Free energy of a four-state model with exclusions on the square lattice

Each site of the infinite square lattice is in one of the states a, b, c, d. Nearest neighbours may not form the pairs aa, bb, cc, cd or dd, in either order. The states have activities (1, 2, 2, 1). Bound κ = lim Z^(1/N), where Z sums these weights on a rectangle of N sites with free boundaries. The free energy per site is −kT ln κ.

Bounds are rounded outwards (lower ones down, upper ones up), and the gaps between them come from the printed numbers.

Let λₙ and μₙ be the growth factors of Z per row on an open strip and on a cylinder, with rows of n sites. Building Z column by column instead uses a matrix S that is symmetric, because the weights are mirror symmetric. Rayleigh's principle for S, with half of a strip as trial vector, gives κ^(n−m) ≥ λₙ/λₘ for odd m < n, and tr Sⁿ gives κⁿ ≤ μₙ for even n (Calkin–Wilf).

Each growth factor is the top eigenvalue of a transfer matrix T. Rows equivalent under spatial symmetry form one class, as do those joined by a slash, which continue alike. Entry (i, j) sums the weights of all rows of class j that can follow one of class i. Rows that are forbidden, or that nothing can follow, are left out.

Strip of 1, on a, b, c/d: T = [0 2 3; 1 0 3; 1 2 0] has the characteristic factor x³ − 11x − 12, so λ₁ ≈ 3.7664.
Strip of 2, on ab/ac/ad/bc/bd alone: λ₂ = 11. Closing it changes nothing, so μ₂ = λ₂.
Strip of 3, on aba, abc/abd, aca/ada, acb/adb, bab, bac/bad, bcb/bdb, cac/cad/dad, cbc/cbd/dbd: T = [0 0 0 0 4 12 12 9 0; 0 0 0 6 4 6 12 0 0; 0 0 0 0 4 12 0 9 18; 0 6 0 0 0 6 0 9 18; 2 12 3 0 0 0 0 0 18; 2 6 3 6 0 0 0 0 0; 2 12 0 0 0 0 0 9 18; 2 0 3 12 0 0 12 0 0; 0 0 3 12 4 0 12 0 0] maps (48, 40, 54, 51, 49, 24, 57, 47, 50) to (1591, 1330, 1807, 1707, 1638, 804, 1899, 1554, 1654), so 1554/47 ≤ λ₃ ≤ 804/24. Numerically, λ₃ ≈ 33.266.
Cylinder of 3, on abc, abd: T = [8 4; 8 4], so μ₃ = 12.
Strip of 4, on abab, abac/abad, abca/abda, abcb/abdb, acab/adab, acac/acad/adac/adad, acbc/acbd/adbc/adbd, babc/babd, bacb/badb, bcac/bcad/bdac/bdad, bcbc/bcbd/bdbc/bdbd, cabc/cabd/cbad/dabd: T = [4 6 0 12 6 9 0 12 0 0 36 18; 4 6 0 12 6 9 0 0 12 18 0 0; 0 0 0 0 0 0 0 12 12 18 36 18; 4 6 0 12 0 0 0 12 0 18 36 18; 4 6 0 0 6 9 18 12 0 0 0 18; 4 6 0 0 6 9 18 0 12 18 36 0; 0 0 0 0 6 9 18 12 12 18 36 0; 4 0 6 12 6 0 18 12 0 0 36 0; 0 6 6 0 0 9 18 0 0 0 0 18; 0 6 6 12 0 9 18 0 0 18 36 0; 4 0 6 12 0 9 18 12 0 18 36 0; 4 0 6 12 6 0 0 0 12 0 0 0] has the characteristic factor x³ − 121x² + 1980x − 7776, so λ₄ ≈ 102.41.
Cylinder of 4, on abab, abac/abad, abcb/abdb, acac/acad/adad, acbc/acbd/adbd, bcbc/bcbd/bdbd: T = [4 12 24 9 0 36; 4 12 12 9 18 0; 4 6 24 0 18 36; 4 12 0 9 36 36; 0 6 12 9 36 36; 4 0 24 9 36 36] maps (36, 21, 39, 43, 45, 50) to (3519, 2061, 3816, 4203, 4401, 4887), so 4887/50 ≤ μ₄ ≤ 2061/21. Numerically, μ₄ ≈ 97.786.

Each eigenvalue lies between a Rayleigh quotient and the largest ratio (Tv)ᵢ/vᵢ of a positive vector (Collatz–Wielandt), and what follows uses those enclosures unrounded, or the exact values. The table takes the best m, and gives the least gap so far in ln κ over the estimated entropy, Δ ≈ 0.67 per site. The time at n = 5 includes finding μ₅.
n | m | κ ≥ | κ ≤ | gap/Δ | time
2 | 1 | 2.9205 | 3.3167 | 19% | <0.01 s
3 | 1 | 2.9719 | – | 16% | <0.01 s
4 | 3 | 3.0783 | 3.1447 | 3.2% | <0.01 s
5 | 3 | 3.0922 | – | 2.5% | 0.02 s
6 | 5 | 3.1198 | 3.1331 | 0.63% | 0.07 s
7 | 5 | 3.1230 | – | 0.48% | 0.06 s
8 | 7 | 3.1292 | 3.1319 | 0.13% | 2 s
9 | 7 | 3.1299 | – | 0.095% | 2 s

Parity matters here: μ₃^(1/3) = 2.289 is below κ.

Altogether 3.1299 ≤ κ ≤ 3.1319, so 1.14100 ≤ ln κ ≤ 1.14164. With all weights raised to the powers 1 ∓ 0.1, μ₈ gives κ ≤ 2.9893 and κ ≤ 3.2845. As ln κ is convex in that power, chords to κ ≥ 3.1299 bound its slope, the mean log weight per site: 0.459 ≤ ⟨ln w⟩ ≤ 0.483. So the entropy has 0.658 ≤ ln κ − ⟨ln w⟩ ≤ 0.683.